From DG towards DQG, one inequality at a time: triplet isocyanonitrene (CNN), (6e, 6o)

The model geometry, chosen for the triplet, is linear, with these bond lengths in Å: N1–N2 1.20; C–N2 1.23. H is the Coulomb Hamiltonian of 6 electrons in the 6 natural orbitals of a ³A₂ CASSCF/def2-SVP solution, with 7 inner orbitals (7 a₁) kept full. This finite model is defined by its integrals in double precision, and its lower bounds say nothing about the continuum.

Orbitals (C2v labels; main atomic weights):
1 (b₁), 2 (b₂): π(N1–N2, C–N2); N2 2p 63%, N1 2p 21%
3 (b₁), 4 (b₂): mixed π; N1 2p 63%, C 2p 33%
5 (b₁), 6 (b₂): π*(N1–N2, C–N2); C 2p 49%, N2 2p 34%

The determinant Φ with occupations |221100⟩ and unpaired spins up lies at −146.4922 hartree. E is H's lowest triplet eigenvalue, in millihartree (mEh) from there, and −E will be called the correlation energy. Starting from the DG lower bound, how much does each short violated inequality of type Q buy?

Energy bounds are rounded outwards (lower ones down, upper ones up). The gaps and percentages that follow come from the printed numbers.

⟨H⟩ is linear in the one- and two-electron density matrices (the moments), so its minimum under conditions that every state obeys is a lower bound, here certified in interval arithmetic. The minimizing moments are called the optimum. With annihilators a, occupations n = a†a and their total N, ⟨B†B⟩ ≥ 0 for any linear combination B of monomials aa (D), a†a† (Q) or a†a (G). With S_z = S = 1, the sum rules are ⟨X(N↑ − 4)⟩ = ⟨X(N↓ − 2)⟩ = ⟨XS₊⟩ = 0 for X = 1 or a†a.

Full CI (99 ³A₂ functions) gives a state Ψ with the leading weights |221100⟩ 0.908, |121110⟩ 0.021, |211101⟩ 0.021, |111111⟩ 0.012, |021120⟩ 0.0079, |201102⟩ 0.0079 and occupations 1.939, 1.939, 0.996, 0.996, 0.064, 0.064. Ψ proves E ≤ −102.916 and is numerically exact, so a lower bound's gap to that is its own slack. DG gives E ≥ −111.298, a gap of 8.1% of the correlation energy, and DQG gives E ≥ −109.396 (6.3%, in 0.4 s). Each step below finds a few monomials that expose a violation in the last optimum, imposes the condition on all their combinations (a small block of its matrix), and minimizes again. Progress is given as a share of the way from DG to DQG. Moments are uncertified, and those of the DG optimum include the occupations 1.929, 1.929, 0.998, 0.998, 0.073, 0.073.

Step 1. The optimum violates Q on orbitals 3, 4 [mixed π] and 5, 6 [π*(N1–N2, C–N2)]. Take B₁ = a†₅↑a†₆↑ and B₂ = a†₃↑a†₄↑.
rounded mean of | Ψ | DG
B₁†B₁ = (1−n₅↑)(1−n₆↑) = 1 − n₅↑ − n₆↑ + n₅↑n₆↑ | 0.918 | 0.915
B₂†B₂ = (1−n₃↑)(1−n₄↑) = 1 − n₃↑ − n₄↑ + n₃↑n₄↑ | 0.005 | 0.003
B₁†B₂ = a₆↑a₅↑a†₃↑a†₄↑ = a†₃↑a†₄↑a₆↑a₅↑ | 0.063 | 0.080
In the last column the cross term's size exceeds the Cauchy–Schwarz limit √(0.915×0.003) = 0.052. For B = B₁ − 8B₂, ⟨B†B⟩ = 0.915 + 64×0.003 − 16×0.080 = −0.173, against 0.230 in Ψ. Then E ≥ −111.087, up by 0.211, and 11% of the way.

Step 2. The optimum violates Q on orbitals 1, 2 [π(N1–N2, C–N2)], 3, 4 [mixed π] and 5, 6 [π*(N1–N2, C–N2)]. Take B₁ = a†₅↑a†₆↑, B₂ = a†₃↑a†₄↑ and B₃ = a†₁↑a†₂↑.
rounded mean of | Ψ | after step 1
B₁†B₁ = (1−n₅↑)(1−n₆↑) = 1 − n₅↑ − n₆↑ + n₅↑n₆↑ | 0.9181 | 0.9148
B₂†B₂ = (1−n₃↑)(1−n₄↑) = 1 − n₃↑ − n₄↑ + n₃↑n₄↑ | 0.0052 | 0.0063
B₃†B₃ = (1−n₁↑)(1−n₂↑) = 1 − n₁↑ − n₂↑ + n₁↑n₂↑ | 0.0017 | 0.0012
B₁†B₂ = a₆↑a₅↑a†₃↑a†₄↑ = a†₃↑a†₄↑a₆↑a₅↑ | 0.0627 | 0.0758
B₁†B₃ = a₆↑a₅↑a†₁↑a†₂↑ = a†₁↑a†₂↑a₆↑a₅↑ | −0.0361 | −0.0422
B₂†B₃ = a₄↑a₃↑a†₁↑a†₂↑ = a†₁↑a†₂↑a₄↑a₃↑ | −0.0025 | 0.0013
For B = B₁ − 6B₂ + 6B₃, the last column gives ⟨B†B⟩ = 0.9148 + 36×0.0063 + 36×0.0012 − 12×0.0758 − 12×0.0422 − 72×0.0013 = −0.3248, against 0.1609 in Ψ. Then E ≥ −110.879, up by 0.208, and 22% of the way.

Step 3. The optimum violates Q on orbitals 3, 4 [mixed π] and 5, 6 [π*(N1–N2, C–N2)]. Take B₁ = a†₃↑a†₅↑ and B₂ = a†₄↑a†₆↑.
rounded mean of | Ψ | after step 2
B₁†B₁ = (1−n₃↑)(1−n₅↑) = 1 − n₃↑ − n₅↑ + n₃↑n₅↑ | 0.0007 | −0.0005
B₂†B₂ = (1−n₄↑)(1−n₆↑) = 1 − n₄↑ − n₆↑ + n₄↑n₆↑ | 0.0007 | −0.0005
B₁†B₂ = a₅↑a₃↑a†₄↑a†₆↑ = a†₄↑a†₆↑a₅↑a₃↑ | 0.0006 | 0.0018
The last column's −0.0005 for B₁ is already impossible, and the cross term makes it worse. For B = B₁ − B₂, ⟨B†B⟩ = −0.0005 − 0.0005 − 2×0.0018 = −0.0046, against 0.0002 in Ψ. Then E ≥ −110.796, up by 0.083, and 26% of the way.

Step 4. The optimum violates Q on orbitals 1 [π(N1–N2, C–N2)] and 5 [π*(N1–N2, C–N2)]. For B = a†₁↑a†₅↑, B†B = (1−n₁↑)(1−n₅↑) = 1 − n₁↑ − n₅↑ + n₁↑n₅↑ has the mean 0.0004 in Ψ, but −0.0017 in that optimum. Then E ≥ −110.601, up by 0.195, and 37% of the way.

Step 5. The optimum violates Q on orbitals 2 [π(N1–N2, C–N2)] and 6 [π*(N1–N2, C–N2)]. For B = a†₂↑a†₆↑, B†B = (1−n₂↑)(1−n₆↑) = 1 − n₂↑ − n₆↑ + n₂↑n₆↑ has the mean 0.0004 in Ψ, but −0.0018 in that optimum. Then E ≥ −110.407, up by 0.194, and 47% of the way.

Step 6. The optimum violates Q on orbitals 1, 2 [π(N1–N2, C–N2)] and 5, 6 [π*(N1–N2, C–N2)]. Take B₁ = a†₂↑a†₆↑ and B₂ = a†₁↑a†₅↑.
rounded mean of | Ψ | after step 5
B₁†B₁ = (1−n₂↑)(1−n₆↑) = 1 − n₂↑ − n₆↑ + n₂↑n₆↑ | 0.0004 | 0.0000
B₂†B₂ = (1−n₁↑)(1−n₅↑) = 1 − n₁↑ − n₅↑ + n₁↑n₅↑ | 0.0004 | 0.0000
B₁†B₂ = a₆↑a₂↑a†₁↑a†₅↑ = a†₁↑a†₅↑a₆↑a₂↑ | −0.0004 | −0.0027
In the last column B₁ has a mean square of about zero, which by Cauchy–Schwarz leaves no room for such a cross term. For B = B₁ + B₂, ⟨B†B⟩ = 0.0000 + 0.0000 − 2×0.0027 = −0.0054, against 0.0000 in Ψ. Then E ≥ −110.294, up by 0.113, and 53% of the way.

Step 7. The optimum violates Q on orbitals 3, 4 [mixed π] and 5, 6 [π*(N1–N2, C–N2)]. Take B₁ = a†₄↑a†₅↑ and B₂ = a†₃↑a†₆↑.
rounded mean of | Ψ | after step 6
B₁†B₁ = (1−n₄↑)(1−n₅↑) = 1 − n₄↑ − n₅↑ + n₄↑n₅↑ | 0.0182 | 0.0192
B₂†B₂ = (1−n₃↑)(1−n₆↑) = 1 − n₃↑ − n₆↑ + n₃↑n₆↑ | 0.0182 | 0.0192
B₁†B₂ = a₅↑a₄↑a†₃↑a†₆↑ = a†₃↑a†₆↑a₅↑a₄↑ | 0.0169 | 0.0200
In the last column the cross term's size exceeds the Cauchy–Schwarz limit √(0.0192×0.0192) = 0.0192. For B = B₁ − B₂, ⟨B†B⟩ = 0.0192 + 0.0192 − 2×0.0200 = −0.0016, against 0.0026 in Ψ. Then E ≥ −110.281, up by 0.013, and 53% of the way.

Step 8. The optimum violates Q on orbitals 1, 2 [π(N1–N2, C–N2)] and 5, 6 [π*(N1–N2, C–N2)]. Take B₁ = a†₂↑a†₅↑ and B₂ = a†₁↑a†₆↑.
rounded mean of | Ψ | after step 7
B₁†B₁ = (1−n₂↑)(1−n₅↑) = 1 − n₂↑ − n₅↑ + n₂↑n₅↑ | 0.0171 | 0.0173
B₂†B₂ = (1−n₁↑)(1−n₆↑) = 1 − n₁↑ − n₆↑ + n₁↑n₆↑ | 0.0171 | 0.0173
B₁†B₂ = a₅↑a₂↑a†₁↑a†₆↑ = a†₁↑a†₆↑a₅↑a₂↑ | −0.0163 | −0.0181
In the last column the cross term's size exceeds the Cauchy–Schwarz limit √(0.0173×0.0173) = 0.0173. For B = B₁ + B₂, ⟨B†B⟩ = 0.0173 + 0.0173 − 2×0.0181 = −0.0016, against 0.0016 in Ψ. Then E ≥ −110.260, up by 0.021, and 55% of the way.

Step 9. The optimum violates Q on orbitals 1 [π(N1–N2, C–N2)] and 5 [π*(N1–N2, C–N2)]. Take B₁ = a†₅↑a†₅↓ and B₂ = a†₁↑a†₁↓.
rounded mean of | Ψ | after step 8
B₁†B₁ = (1−n₅↑)(1−n₅↓) = 1 − n₅↑ − n₅↓ + n₅↑n₅↓ | 0.9449 | 0.9402
B₂†B₂ = (1−n₁↑)(1−n₁↓) = 1 − n₁↑ − n₁↓ + n₁↑n₁↓ | 0.0090 | 0.0105
B₁†B₂ = a₅↓a₅↑a†₁↑a†₁↓ = a†₁↑a†₁↓a₅↓a₅↑ | −0.0886 | −0.1018
In the last column the cross term's size exceeds the Cauchy–Schwarz limit √(0.9402×0.0105) = 0.0994. For B = B₁ + 9B₂, ⟨B†B⟩ = 0.9402 + 81×0.0105 − 18×0.1018 = −0.0417, against 0.0791 in Ψ. Then E ≥ −110.254, up by 0.006, and 55% of the way.

Step 10. The optimum violates Q on orbitals 1, 2 [π(N1–N2, C–N2)] and 5 [π*(N1–N2, C–N2)]. Take B₁ = a†₅↑a†₅↓, B₂ = a†₁↑a†₁↓ and B₃ = a†₂↑a†₂↓.
rounded mean of | Ψ | after step 9
B₁†B₁ = (1−n₅↑)(1−n₅↓) = 1 − n₅↑ − n₅↓ + n₅↑n₅↓ | 0.9449 | 0.9399
B₂†B₂ = (1−n₁↑)(1−n₁↓) = 1 − n₁↑ − n₁↓ + n₁↑n₁↓ | 0.0090 | 0.0110
B₃†B₃ = (1−n₂↑)(1−n₂↓) = 1 − n₂↑ − n₂↓ + n₂↑n₂↓ | 0.0090 | 0.0107
B₁†B₂ = a₅↓a₅↑a†₁↑a†₁↓ = a†₁↑a†₁↓a₅↓a₅↑ | −0.0886 | −0.1015
B₁†B₃ = a₅↓a₅↑a†₂↑a†₂↓ = a†₂↑a†₂↓a₅↓a₅↑ | −0.0110 | −0.0213
B₂†B₃ = a₁↓a₁↑a†₂↑a†₂↓ = a†₂↑a†₂↓a₁↓a₁↑ | 0.0021 | −0.0006
For B = B₁ + 8B₂ + 2B₃, the last column gives ⟨B†B⟩ = 0.9399 + 64×0.0110 + 4×0.0107 − 16×0.1015 − 4×0.0213 − 32×0.0006 = −0.0417, against 0.1625 in Ψ. Then E ≥ −110.239, up by 0.015, and 56% of the way.

Some later steps, taken in the same way:
step | type | the block's lowest eigenvalue | E ≥ | of the way | gap over −E
15 | Q | −0.00034 | −110.225 | 56% | 7.1%
20 | Q | −0.00021 | −110.210 | 57% | 7.1%
30 | Q | −0.000006 | −110.205 | 57% | 7.1%
36 | Q | −0.000003 | −110.205 | 57% | 7.1%

At step 10, withdrawing the block of step 1, 2, 3, 4, 5, 6, 7, 8, 9 or 10 would cost under 0.001, 0.205, 0.227, under 0.001, under 0.001, 0.126, 0.011, 0.023, under 0.001 or 0.015 mEh. After step 36 the search finds nothing more to add. After step 36, the whole matrix still has an eigenvalue of −0.011 in Q.